Finite-size gap criteria for a qutrit chain with a matrix-product ground state

On an infinite chain with the states |0⟩, |1⟩, |2⟩, Ω has amplitudes ⋯A(s₁)A(s₂)⋯, where
A(0) = [[2,−1], [1,−1]]
A(1) = [[0,1], [1,−1]]
A(2) = [[1,0], [1,1]]
In H = Σhᵢ, each h projects 2 adjacent sites on the kernel of their density matrix in Ω. Bound the bulk gap Δ.

All bounds are rounded outwards (lower ones down, upper ones up). The percentage width comes from the printed bounds, as does the percentage after “at least”, which is rounded down.

The entries of A(s₁)A(s₂) give the 2-site states that occur in Ω:
(1,1): 3|00⟩ − |01⟩ + |02⟩ + |10⟩ + |11⟩ + |12⟩ + 2|20⟩ + |22⟩
(1,2): −|00⟩ + 3|01⟩ − |02⟩ − |10⟩ − |11⟩ + |12⟩ − |20⟩ + |21⟩
(2,1): |00⟩ − |01⟩ + |10⟩ − |11⟩ + 3|20⟩ + |21⟩ + 2|22⟩
(2,2): 2|01⟩ − |02⟩ + 2|11⟩ − |12⟩ − 2|20⟩ + |22⟩
They span 4 of 9 dimensions. Products of length 2 span all 2×2 matrices and 3 sites have exactly 4 zero-energy states. So on any longer stretch those differ only by their end indices, and Ω is the infinite chain's only one. The range of h is the orthogonal complement, spanned by these orthogonal vectors (squared norms in brackets):
φ₁ = |00⟩ + |02⟩ − |11⟩ − |12⟩ − |20⟩ + |21⟩ (6)
φ₂ = |01⟩ + |02⟩ − |10⟩ − |12⟩ + |20⟩ − |21⟩ (6)
φ₃ = |00⟩ + |01⟩ − 2|02⟩ + |10⟩ + |11⟩ − 2|12⟩ + 2|20⟩ + 2|21⟩ − 4|22⟩ (36)
φ₄ = 4|00⟩ − 5|02⟩ − 4|11⟩ − |12⟩ − |20⟩ − 5|21⟩ (84)
φ₅ = 8|00⟩ − 16|01⟩ − 13|02⟩ − 40|10⟩ + 8|11⟩ − |12⟩ + |20⟩ + 13|21⟩ + 4|22⟩ (2340)

H² is H plus anticommutators, and only those of overlapping terms can be negative. Projectors obey {h₁,h₂} ≥ −c(h₁ + h₂), where c² is the largest eigenvalue x < 1 of h₁h₂. Its distinct blocks with such an x above 0:
On the 27 states connected to |000⟩ h₁ and h₂ have ranks 15 and 15; x = 0.501
So c ≤ 0.708: H² ≥ (1 − 2c)H has coefficient −0.416 and fails.

Finite-size criteria. Let εₘ be the least nonzero level of m consecutive terms. Here ε₅ ≥ 0.2522, so for weights wⱼ the translates of (Σwⱼhⱼ)² sum to at least ε₅(Σwⱼ)²H/5, by Cauchy–Schwarz. That sum counts the products of terms n apart with weight qₙ = Σwⱼwⱼ₊ₙ. Compared with q₁H², it lacks only products of commuting terms, which are ≥ 0, and h² = h bounds its excess.
Knabe's flat weights: w = (1, 1, 1, 1, 1), q = (5, 4, 3, 2, 1), so 4H² + H ≥ (5²/5)·0.2522H, and Δ ≥ 0.0652.
Gosset and Mozgunov's j(m + 1 − j): w = (5, 8, 9, 8, 5), q = (259, 224, 154, 80, 25), so 224H² + 35H ≥ (35²/5)·0.2522H, and Δ ≥ 0.119.

The transfer map E(X) = ΣA(s)XA(s)ᵀ is [[5,−2,−2,2], [3,−1,0,0], [3,0,−1,0], [3,−1,−1,3]] on X₁₁,X₁₂,X₂₁,X₂₂. From (x + 1)(x − 5)(x² − 2x + 3) = 0 its top eigenvalue is λ = 5, with left eigenvector L = [[2,−1], [−1,2]] and right R = [[2,1], [1,2]]. The next in modulus is 1.732e^(±0.30πi), so the correlation length is 0.943.

Upper bound. Superpose, with phases zˣ = e^(ikx), the states in which site x has B in place of A, where B(0) = 3e₁₁ − e₂₁ + e₂₂, B(1) = 2e₁₁, B(2) = 2e₁₁ + 3e₂₁ in matrix units eᵢⱼ. A term of H feels only the copies with B under it, and each φ contributes:
φ | N = ⟨φ|BA + zAB⟩ | tr(N†LNR)/‖φ‖²
φ₁ | (3+4z)e₁₁ + (−1−z)e₁₂ + (−7+2z)e₂₁ + (7−2z)e₂₂ | 164/3 + 3 cos k
φ₂ | (1+4z)e₁₁ + (1−z)e₁₂ + (7−2z)e₂₁ + (−7+2z)e₂₂ | 148/3 − (73/3) cos k
φ₃ | 4ze₁₁ + 4ze₂₁ − 4e₂₂ | 32/9 − (8/9) cos k
φ₄ | (3+7z)e₁₁ + (−28−4z)e₁₂ + (−10+2z)e₂₁ + (−17−5z)e₂₂ | 751/21 + (45/7) cos k
φ₅ | (−141+53z)e₁₁ + (48−48z)e₁₂ + (−6−82z)e₂₁ + (55+33z)e₂₂ | 29447/585 − (17831/585) cos k
The sum 193.65 − 46.274 cos k, over λ²tr(LR) = 150, is the energy per site: 0.9825 at k = 0. Less their component 1 along Ω, copies 0,1,2,3 sites apart overlap by 2, 47/150, 133/375, 199/3750, and the Fourier sum of all overlaps is the squared norm per site, 61/18. So Δ ≤ 0.290. The single mode Σₓe^(ikx)(Oₓ − ⟨O⟩)Ω with O = |2⟩⟨2| and k = π/3 gives 0.709. Optimizing B on 1, 2, 3, 4, 5 sites (8, 24, 72, 216, 648 parameters, 2 s) gives Δ ≤ 0.248, 0.2364, 0.2354, 0.2353, 0.2353 at k = 13π/48.

The lower bounds from each length follow. A semidefinite program also finds a γ for which H² − γH splits into positive m-term pieces and positive distant products, so Δ ≥ γ.
m | largest matrix | εₘ ≥ | Knabe | Gosset–Mozgunov | unknowns in the program | γ | seconds
2 | 27 | 0.2922 | none | none | 15 | fails (≈ −0.090) | 0.01
3 | 81 | 0.2635 | none | none | 276 | 0.201 | 0.07
4 | 243 | 0.2543 | 0.00573 | 0.0646 | 3003 | 0.2312 | 8
5 | 729 | 0.2522 | 0.0652 | 0.119 | – | not run | 0.6

So 0.2312 ≤ Δ ≤ 0.2353, a width of 1.7% of the upper bound. The level ε₅ exceeds Δ by at least 7.1%.

Multiplying A(1) by t and rebuilding h gives these brackets, from γ on 3 terms and B on 4 sites:
t | correlation length | Δ
1/3 | 0.971 | 0.0570 to 0.0701
1/2 | 0.897 | 0.118 to 0.139
1 | 0.943 | 0.201 to 0.236
2 | 0.956 | 0.111 to 0.145
3 | 1.01 | 0 to 0.0623
So t = 1 has a larger gap than t = 1/2, despite its longer correlation length.